The mixture A₄B₃C in a one-dimensional trap, with Gaussian forces

Four bosons A of mass 3, three bosons B of mass 1 and one particle C of mass 4 move in ℝ, each with p²/2m + ½mx² (ħ = ω = 1). A pair at distance r has V = exp(−r²/4) for AA, V = −2 exp(−r²/4) for AB, V = −1.5 exp(−r²/4) for AC, V = 0 for BB and V = −1.5 exp(−r²/4) for BC. E is the ground-state energy.

Bounds, including those on the pairs' levels, are rounded outwards (lower ones down, upper ones up). The gap and percentages come from the printed numbers.

The total mass is 12 + 3 + 4 = 19. Post's identity makes H − 1/2 a sum of pair terms ½wp² + ½kr² + V, with k = mm′/19 and w = (m + m′)²/(19mm′). Bazley's projection certifies their levels.
pair | number | k | w | √(wk) | first order | level ≥
AA | 6 | 9/19 | 4/19 | 0.3158 | 0.1579 + 0.9258 | 1.0619
AB | 12 | 3/19 | 16/57 | 0.2105 | 0.1053 − 1.7321 | −1.7262
AC | 4 | 12/19 | 49/228 | 0.3684 | 0.1842 − 1.4013 | −1.2329
BB | 3 | 1/19 | 4/19 | 0.10526 | 0.0526 + 0 | 0.0526
BC | 3 | 4/19 | 25/76 | 0.2632 | 0.1316 − 1.3093 | −1.2307
So E ≥ 0.5 + 6 × 1.0619 − 12 × 1.7262 − 4 × 1.2329 + 3 × 0.0526 − 3 × 1.2307 = −22.3089.

The internal kinetic energy of A₄ and B₃ can be reshared, since any normalized mix of pᵢ − P/N, pⱼ − P′/N′ and two species' relative momentum is conjugate to r, with P and P′ their total momenta. A share s from N bosons of total mass M gives like pairs w = 4s/M, and n unlike pairs √w = Σ√(s(N − 1)²/Mn) + √((M + M′)²/19MM′n). A gives 0.054 (was 12/19) to AA, 0.653 (was 3/19) to AB and 0.293 (was 4/19) to AC; B gives 0.795 (was 12/19) to AB, 0.033 (was 3/19) to BB and 0.172 (was 4/19) to BC (0.73 s to optimize).
pair | w, rounded down | √(wk) | first order | level ≥
AA | 0.054 × 1/3 ≥ 0.018000 | 0.09234 | 0.0462 + 0.9765 | 1.0105
AB | [√(0.653 × 1/16) + √(0.795 × 1/9) + √(25/912)]² ≥ 0.44195 | 0.2642 | 0.1321 − 1.6794 | −1.6600
AC | [√(0.293 × 3/16) + √(4/57)]² ≥ 0.24929 | 0.3968 | 0.1984 − 1.3945 | −1.2127
BB | 0.033 × 4/3 ≥ 0.044000 | 0.04812 | 0.0241 + 0 | 0.0240
BC | [√(0.172 × 4/9) + √(49/684)]² ≥ 0.29608 | 0.24967 | 0.1248 − 1.3174 | −1.2440
Now E ≥ 0.5 + 6 × 1.0105 − 12 × 1.6600 − 4 × 1.2127 + 3 × 0.0240 − 3 × 1.2440 = −21.8678.

From above take exp(−½Σar²), with a = 0.38 for AA, 0.39 for AB, 0.91 for AC, 0.072 for BB and 0.41 for BC. A pair has ⟨r²⟩ = (1/2)R and ⟨exp(−r²/4)⟩ = (1 + R/4)^(−1/2), where R is its resistance in a network of conductances a. Modes within A have stiffness 4 × 0.38 + 3 × 0.39 + 1 × 0.91 = 3.6 and within B have stiffness 4 × 0.39 + 3 × 0.072 + 1 × 0.41 = 2.186. Energies are rounded up.
pair | R | (1/4)a(1/m + 1/m′) | (1/4)kR | ⟨V⟩ | all such pairs
AA | 2/3.6 ≈ 0.55556 | 0.063334 | 0.065790 | 0.937043 | 6.397002
AB | (3/4)/3.6 + (2/3)/2.186 + 1/5.599343 ≈ 0.6918967 | 0.130000 | 0.027312 | −1.846655 | −20.272116
AC | (3/4)/3.6 + 1/4.614 ≈ 0.425065 | 0.132709 | 0.067116 | −1.426137 | −4.905248
BB | 2/2.186 ≈ 0.9149 | 0.036000 | 0.012039 | 0 | 0.144117
BC | (2/3)/2.186 + 1/3.2775 ≈ 0.610082 | 0.128125 | 0.032110 | −1.397226 | −3.710973
With the centre of mass, E ≤ −21.8472.

So −21.8678 ≤ E ≤ −21.8472. The gap 0.0206 is 0.055% of the trial state's Σ|⟨V⟩| = 37.7, and resharing closed 96% of Post's. Gaussians of the unrounded widths overshoot the reshared levels by totals of 0.0026 for AA, 0.0041 for AB, 0.0012 for AC, 0.0002 for BB and 0.0006 for BC, leaving 0.0119 for the trial state's extra kinetic energy and rounding. Attraction wins, as E is below the free 4. Without the trap this state has internal energy −23.470 or less, so some of the atoms bind by themselves.

Changing only AB gives:
V for AB | A's share to AB | Post | reshared | upper
2 exp(−r²/4) | 0.479 | 11.527 | 11.778 | 18.428
−exp(−r²/4) | 0.506 | −11.134 | −10.864 | −10.850
−4 exp(−r²/4) | 0.789 | −45.072 | −44.273 | −44.227